Thermal correlation of the spin-½ Heisenberg ferromagnet on the comb at T = 5

The infinite comb has sites A and B in each cell (x). The bonds are A–A(1), A–B and their translates, where a bare letter means cell 0. Each site has Pauli matrices σ = (X, Y, Z), and H is the sum of −σᵢ·σⱼ over bonds. Bound ⟨Z₁Z₂⟩, where spin 1 is on A and spin 2 is on A(1), in any equilibrium state at temperature T = 5 that has all of H's symmetries.

Bounds are rounded outwards (lower ones down, upper ones up), unless marked "about". Gaps come from the printed numbers.

In equilibrium no local operator a can lower the free energy, which gives the energy–entropy balance ⟨a†[H,a]⟩/T ≥ ⟨a†a⟩ ln(⟨a†a⟩/⟨aa†⟩). The right side is convex, and so at least its tangent (1 + t)⟨a†a⟩ − c⟨aa†⟩ whenever c ≥ eᵗ.

Number the nearby sites 3 = A(−1), 4 = B, 5 = A(2), 6 = B(1). Then [H, Z₁] = 2iY₁X₂ + 2iY₁X₃ − 2iX₁Y₂ − 2iX₁Y₃ + 2iY₁X₄ − 2iX₁Y₄, and so on. Symmetry, with complex conjugation, reduces the averages needed below to m₁ = ⟨Z₁Z₂⟩, m₂ = ⟨Z₁Z₄⟩, m₃ = ⟨Z₂Z₃⟩ and m₄ = ⟨Z₂Z₄⟩. Each inequality is scaled to whole numbers.

For a lower bound:
a = X₁X₂ − Y₁Y₂ has ⟨a†a⟩ = 2 + 2m₁, ⟨aa†⟩ = 2 + 2m₁ and ⟨a†[H,a]⟩ = 16m₁ + 16m₂ + 8m₃ + 8m₄, and with t = 0, c = 1 gives 2m₁ + 2m₂ + m₃ + m₄ ≥ 0.
a = X₂ − X₁ − iY₁Z₂ has ⟨a†a⟩ = 3 − 6m₁, ⟨aa†⟩ = 3 + 2m₁ and ⟨a†[H,a]⟩ = −8 + 44m₁ + 16m₂ − 8m₃ − 8m₄, and with t = 1/8, c = 17/15 gives −189 + 2138m₁ + 384m₂ − 192m₃ − 192m₄ ≥ 0.
The positive operator (1 − X₁X₄)(1 − Y₁Y₄) gives 1 − 3m₂ ≥ 0.
Added with weights 182, 1, 242, these make 53 + 2502m₁ + 22m₂ − 10m₃ − 10m₄ ≥ 0. As no m exceeds 1 in size, m₁ ≥ −95/2502, about −0.038.

For an upper bound:
a = X₁X₂ + Y₁Y₂ + Z₁Z₂ has ⟨a†a⟩ = 3 − 6m₁, ⟨aa†⟩ = 3 − 6m₁ and ⟨a†[H,a]⟩ = 24m₁ + 24m₂ − 24m₃ − 24m₄, and with t = 0, c = 1 gives m₁ + m₂ − m₃ − m₄ ≥ 0.
a = X₂ − X₁ + iY₁Z₂ − iZ₁Y₂ has ⟨a†a⟩ = 4 + 4m₁, ⟨aa†⟩ = 4 − 12m₁ and ⟨a†[H,a]⟩ = 16 + 40m₁ + 24m₂ + 8m₃ + 8m₄, and with t = 3/2, c = 9/2 gives 7 − 35m₁ + 3m₂ + m₃ + m₄ ≥ 0.
The positive operator (1 − X₁X₄)(1 − Y₁Y₄) gives 1 − 3m₂ ≥ 0.
Added with weights 3, 3, 4, these make 25 − 102m₁ ≥ 0. So m₁ ≤ 25/102, about 0.245.

Imposing this for every a on k connected sites, at 12 equally spaced t up to ±1.375, with stationarity and positive density matrices on k + 1 sites, is a semidefinite program. Gaps are relative to a 14-site cluster's uncertified 0.15.
k | shapes of k sites | unknown averages | m₁ ≥ | m₁ ≤ | gap | time
1 | 2 | 2 | −0.172 | 0.334 | 337% | 0.3 s
2 | 2 | 4 | 0.026 | 0.228 | 135% | 0.2 s
3 | 2 | 22 | 0.078 | 0.205 | 85% | 0.7 s

At k = 3, the range is [−0.662, 0.334] without the balance inequalities, [0.066, 0.320] with only the negative t, [0.069, 0.205] with only the positive t, and [0.075, 0.212] with four t up to ±1.125. Leaving out stationarity changes neither end by as much as 0.001. At other temperatures, with the t spaced to suit, it is [0.041, 0.054] at T = 20, [0.064, 0.109] at T = 10, [0.070, 0.303] at T = 5/2 and [0.050, 0.332] at T = 5/4.